Combining N-representability conditions on a budget: one B≡S bond of BS⁺ at 1.80 Å

BS⁺, with its nuclei 1.80 Å apart along z. We keep 6 electrons in 6 localized RHF/cc-pVDZ orbitals, and freeze the other 14. Filled in the mean field: 1 = σ(B–S), 2 = πx(B–S), 3 = πy(B–S). Empty: 4 = πx*(B–S), 5 = πy*(B–S), 6 = σ*(B–S).

H = Σ h_pq E_pq + ½ Σ (pq|rs)(E_pq E_rs − δ_qr E_ps), where E_pq = a_p†a_q + b_p†b_q, and a and b annihilate up and down electrons. Our bounds are for this finite model, defined by these rounded integrals, with h_pq = h_qp, (pq|rs) = (qp|rs) = (rs|pq) and all others zero. All energies are in millihartree.
h11 = −2959, h22 = −2550, h33 = −2550, h44 = −2220, h55 = −2220, h66 = −2352, h16 = 119, h24 = 65, h35 = 65
(11|11) = 516, (11|22) = 381, (11|33) = 381, (11|44) = 414, (11|55) = 414, (11|66) = 430, (22|22) = 418, (22|33) = 379, (22|44) = 341, (22|55) = 319, (22|66) = 399, (33|33) = 418, (33|44) = 319, (33|55) = 341, (33|66) = 399, (44|44) = 416, (44|55) = 379, (44|66) = 356, (55|55) = 416, (55|66) = 356, (66|66) = 450
(12|12) = 39, (13|13) = 39, (14|14) = 48, (15|15) = 48, (16|16) = 89, (23|23) = 20, (24|24) = 85, (25|25) = 9, (26|26) = 24, (34|34) = 9, (35|35) = 85, (36|36) = 24, (45|45) = 18, (46|46) = 33, (56|56) = 33
(11|16) = 33, (11|24) = 45, (11|35) = 45, (22|16) = −41, (22|24) = −51, (22|35) = −40, (33|16) = −41, (33|24) = −40, (33|35) = −51, (44|16) = 54, (44|24) = 54, (44|35) = 45, (55|16) = 54, (55|24) = 45, (55|35) = 54, (66|16) = −40, (66|24) = −27, (66|35) = −27
(12|14) = 31, (12|26) = −6, (12|46) = 31, (13|15) = 31, (13|36) = −6, (13|56) = 31, (14|26) = 18, (14|46) = 34, (15|36) = 18, (15|56) = 34, (16|24) = 71, (16|35) = 71, (23|25) = −5, (23|34) = −5, (23|45) = 11, (24|35) = 68, (25|34) = 9, (25|45) = 5, (26|46) = 1, (34|45) = 5, (36|56) = 1

What is the best lower bound on the energy E of the lowest singlet that we can find, if the conditions that we add to P, Q and G may cost 1000 in all? The variational 2-RDM (two-electron reduced density matrix) lower bound, or bootstrap, is a semidefinite program. Its unknowns are the one- and two-body moments (expectation values), and it minimizes ⟨H⟩ under conditions that the true state meets. The moments that it finds, the minimizer, need not be those of any state. They can be taken real, and averaged over spin rotations and the changes of orbitals' signs that leave H unchanged. We start with the sum rules ⟨N⟩ = 6, ⟨E_pq N⟩ = 6⟨E_pq⟩ and ⟨S²⟩ = 0, and with ⟨O†O⟩ ≥ 0 for every O that removes two electrons (the P condition), adds two (Q) or moves one (G).

For orbital 1, say, α1 = a1†a1, β1 = b1†b1, α1′ = 1 − α1, n1 = E11, m1 = 2 − n1, and S1 is its spin. A configuration lists the number of electrons in each orbital. The upper bound comes from a trial state, here the lowest singlet eigenvector, at −10483.230. Its main configurations, with their weights rounded down, are 222000 87.7%, 211110 2.3%, 202200 1.7%, 220020 1.7%, 112101 1.3%, 121011 1.3%. Numbers are computed in floating point unless they are called proved. Proved bounds are rounded outwards. Unproved energies and gains can be off by 1 in their last digit, as we round them so that they add up. Working uses the printed numbers, an expectation value given without working uses the unrounded moments, and a 0 may be a small number rounded.

P, Q and G give −10491.161, which leaves a gap of 7.931. We show a few of the moments, rounded, in units of 10⁻⁴. We mostly pick ones that differ a lot from the trial state's, or that a test below depends on.
moment | meaning | trial state | minimizer
m1n6 | holes in σ(B–S) times electrons in σ*(B–S) | 495 | 740
m3n5 | holes in πy(B–S) times electrons in πy*(B–S) | 1276 | 1531
S2·S3 | spin correlation of πx(B–S) and πy(B–S) | −92 | −158
S4·S5 | spin correlation of πx*(B–S) and πy*(B–S) | −92 | −203
E41² | a pair from σ(B–S) to πx*(B–S) | −712 | −1200
E51² | a pair from σ(B–S) to πy*(B–S) | −712 | −1200
E42E53 | electrons from πx(B–S) to πx*(B–S) and from πy(B–S) to πy*(B–S) | −2736 | −3038
Against the trial state, the minimizer changes the terms of H that move no electrons by +9.03. Among the others, it saves most on moving two electrons from πx(B–S) and πy(B–S) to πx*(B–S) and πy*(B–S) (−4.55), then two electrons from σ(B–S) and πx(B–S) to πx*(B–S) and σ*(B–S) (−3.64), then two electrons from σ(B–S) and πy(B–S) to πy*(B–S) and σ*(B–S) (−3.64).
With K = n4 + n5 + n6 electrons excited, ⟨K(K − 1)⟩/⟨K⟩ would be 1 for double excitations alone. It is 1.04 in the trial state and 1.40 in the minimizer, whose excitations come in larger bunches.

Erdahl's T1 condition is ⟨O†O + OO†⟩ ≥ 0 for any sum O of products of three annihilators. The three-body terms cancel. T2 is like T1, but for products of a creator followed by two annihilators. The negative eigenvalues of the whole T1 matrix, over spin orbitals, add up to −2373 in those units, with most weight on products of the orbitals 236 (14%), 145 (13%), 126 (5%) and 136 (5%). Those of T2 add up to −10658, led by 1†23 (4%), 6†45 (4%), 4†36 (4%) and 5†26 (4%).

To find the numbered tests, we scan thousands of simple inequalities at the minimizer, and pick a few that it breaks, favouring short ones with a large estimated gain.

(1) This tests the amplitude for moving a pair from σ(B–S) to πy*(B–S) with the T1 operators u = a3a5b5 and v = a1b1a3, writing (u,v) for ⟨u†v + vu†⟩.
(u,u) = ⟨α3α5β5 + α3′α5′β5′⟩ = ⟨α3′ − α3′α5 − α3′β5 + α5β5⟩ = 521 − 479 − 287 + 234 = −11, which is already impossible
(v,v) = ⟨α1β1α3 + α1′β1′α3′⟩ = ⟨1 − α1′ − β1′ − α3′ + α1′β1′ + α1′α3′ + β1′α3′⟩ = 10000 − 268 − 268 − 521 + 143 + 78 + 123 = 9287
(u,v) = ⟨a5†b5†b1a1⟩ = −600
For O = 15u + v, (O,O) = 225(−11) + 9287 + 30(−600) = −11188, which is impossible. The trial state gives 4339.

(2) This tests the amplitude for moving a pair from σ(B–S) to πx*(B–S) with the T1 operators u = a1b1a6, v = a4b4a6 and w = a5b5a6.
(u,u) = ⟨α1β1α6 + α1′β1′α6′⟩ = ⟨α6 + α1′β1′ − α1′α6 − β1′α6⟩ = 263 + 143 − 233 − 137 = 36
(v,v) = ⟨α4β4α6 + α4′β4′α6′⟩ = ⟨1 − α4 − β4 − α6 + α4β4 + α4α6 + β4α6⟩ = 10000 − 524 − 524 − 263 + 234 + 78 + 132 = 9133
(w,w) = ⟨α5β5α6 + α5′β5′α6′⟩ = ⟨1 − α5 − β5 − α6 + α5β5 + α5α6 + β5α6⟩ = 10000 − 524 − 524 − 263 + 234 + 78 + 132 = 9133
(u,v) = ⟨a4†b4†b1a1⟩ = −600
(u,w) = ⟨a5†b5†b1a1⟩ = −600
(v,w) = ⟨a5†b5†b4a4⟩ = 54
For O = 15u + v + w, (O,O) = 225(36) + 9133 + 9133 + 30(−600) + 30(−600) + 2(54) = −9526, which is impossible. The trial state gives 7532.

Three sets in braces give the orbitals for each of O's three factors. Doublet or quartet limits O to that spin. We can ask that a few orbitals have a positive reduced density matrix, with only the electron numbers and spins that the other orbitals can complete. Its higher moments are new unknowns, shared with any other condition on those orbitals.
A condition's cost is its number of Lagrange multipliers: one for an equation or inequality, and r(r + 1)/2 for each spin block with r rows, which makes 2034 for P, Q and G. Its least eigenvalue is that of its matrix at the current minimizer, in the moments' units, with a row for each distinct product of operators. Its gain is the rise in the bound when we add it and solve again. A density matrix has a row for each allowed state. Higher moments are chosen to make the least eigenvalue as large as possible, even where kept conditions share them.
These are the candidates, each tried on its own. Some come from the tests. The others are of types drawn at random, with any orbitals picked from many choices for a large estimated gain, at this minimizer or at the one with another candidate added.
condition | cost | least eigenvalue | gain
(a) (2) with any coefficients | 6 | −43 | 0.095
(b) density matrix of {1,3,5} | 105 | −3.9 | 0.123
(c) density matrix of {1,2,4} | 105 | −3.9 | 0.123
(d) density matrix of {2,4,6} | 105 | −3.5 | 0.050
(e) doublet T2 on {1,6}†{2,4}{3,5} | 136 | −36 | 0.468
(f) T2 on {1,6}†{2,4}{3,5} | 172 | −51 | 0.468
(g) T2 on {2,4}†{1,3,5,6}{1,3,5,6} | 606 | −69 | 0.348
(h) T2 on {3,5}†{1,2,4,6}{1,2,4,6} | 606 | −69 | 0.348

Do the gains add? We try some pairs.
conditions | cost | sum of their gains | gain together
(a) and (c) | 111 | 0.218 | 0.170
(a) and (d) | 111 | 0.145 | 0.114
(a) and (e) | 142 | 0.563 | 0.468
(b) and (d) | 210 | 0.173 | 0.168
(b) and (f) | 277 | 0.591 | 0.639
(b) and (g) | 711 | 0.471 | 0.491
(c) and (d) | 210 | 0.173 | 0.152
(c) and (f) | 277 | 0.591 | 0.639
(c) and (g) | 711 | 0.471 | 0.358
(d) and (e) | 241 | 0.518 | 0.586
(d) and (g) | 711 | 0.398 | 0.348
(g) and (h) | 1212 | 0.696 | 0.842
Of these pairs, (c) and (g) overlap most, by 0.113. (g) and (h) help each other most, by 0.146.

These are all the combinations that fit the budget and leave no room for another candidate.
conditions | cost | sum of their gains | gain together
(a), (b), (c), (d), (e) and (f) | 629 | 1.327 | 0.798
(a), (b), (c), (d) and (g) | 927 | 0.739 | 0.562
(a), (b), (c), (d) and (h) | 927 | 0.739 | 0.607
(a), (b), (c), (e) and (g) | 958 | 1.157 | 0.858
(a), (b), (c), (e) and (h) | 958 | 1.157 | 0.858
(a), (b), (c), (f) and (g) | 994 | 1.157 | 0.858
(a), (b), (c), (f) and (h) | 994 | 1.157 | 0.858
(a), (b), (d), (e) and (g) | 958 | 1.084 | 0.821
(a), (b), (d), (e) and (h) | 958 | 1.084 | 0.791
(a), (b), (d), (f) and (g) | 994 | 1.084 | 0.821
(a), (b), (d), (f) and (h) | 994 | 1.084 | 0.791
(a), (c), (d), (e) and (g) | 958 | 1.084 | 0.783
(a), (c), (d), (e) and (h) | 958 | 1.084 | 0.869
(a), (c), (d), (f) and (g) | 994 | 1.084 | 0.783
(a), (c), (d), (f) and (h) | 994 | 1.084 | 0.869
(a), (e), (f) and (g) | 920 | 1.379 | 0.740
(a), (e), (f) and (h) | 920 | 1.379 | 0.740
We keep (a), (c), (d), (e) and (h). Adding up the separate gains would have chosen (a), (e), (f) and (g), and lost 0.129.

The gap is now 7.062. What is still wrong with the minimizer?
moment | meaning | trial state | minimizer
m2 | holes in πx(B–S) | 910 | 1030
m3n4 | holes in πy(B–S) times electrons in πx*(B–S) | 323 | 460
m3n6 | holes in πy(B–S) times electrons in σ*(B–S) | 234 | 402
E13E65 | electrons from πy(B–S) to σ(B–S) and from πy*(B–S) to σ*(B–S) | −146 | −253
E42E53 | electrons from πx(B–S) to πx*(B–S) and from πy(B–S) to πy*(B–S) | −2736 | −3013
Against the trial state, the minimizer changes the terms of H that move no electrons by +9.16. Among the others, it saves most on moving two electrons from πx(B–S) and πy(B–S) to πx*(B–S) and πy*(B–S) (−3.95), then two electrons from σ(B–S) and πx(B–S) to πx*(B–S) and σ*(B–S) (−2.73), then a pair from σ(B–S) to πy*(B–S) (−2.59).
⟨K(K − 1)⟩/⟨K⟩ is 1.27, against 1.04 in the trial state.

The negative eigenvalues of T1 add up to −1666, led by 236 (12%), 145 (12%), 136 (5%) and 345 (5%). Those of T2 add up to −7353, led by 6†45 (3%), 5†36 (3%), 3†15 (3%) and 1†23 (3%).

(3) This tests the amplitude for moving two electrons from πy(B–S) and πy*(B–S) to σ(B–S) and σ*(B–S) with the T1 operators u = a1a4a6 and v = a3a4a5.
(u,u) = ⟨α1α4α6 + α1′α4′α6′⟩ = ⟨α1′ − α1′α4 − α1′α6 + α4α6⟩ = 264 − 75 − 209 + 50 = 30
(v,v) = ⟨α3α4α5 + α3′α4′α5′⟩ = ⟨α3′ − α3′α4 − α3′α5 + α4α5⟩ = 512 − 91 − 446 + 56 = 31
(u,v) = ⟨a1†a6†a5a3⟩ = −43
For O = u + v, (O,O) = 30 + 31 + 2(−43) = −25, which is impossible. The trial state gives 0.8.

T2′ extends T2 by letting each of its two squares add its own single annihilators, on any of the same orbitals, to O.
Leaving out each addition in turn would lose 0.000, 0.096, 0.049, 0.288 and 0.164. So (2) with any coefficients could now be dropped. For comparison, P, Q and G would leave 3.938 with all of T1 at a cost of 2695, or 0.909 with all of T2′ at a cost of 30201.

For the conditions that we kept, the Lagrange multipliers write H as a constant plus terms with nonnegative expectation values (a sum-of-squares certificate, too long to print). Rounding them and the trial state, checking in exact arithmetic and rounding the result outwards proves −10490.293 ≤ E ≤ −10483.230.
Evaluating the certificate in the trial state shows where the remaining gap is, rounded so as to add up: 0.342 in P, 0.564 in Q, 4.649 in G, 0.143 in the density matrix of {1,2,4}, 0.037 in the density matrix of {2,4,6}, 1.053 in doublet T2 on {1,6}†{2,4}{3,5} and 0.274 in T2 on {3,5}†{1,2,4,6}{1,2,4,6}. The other condition has under 0.001.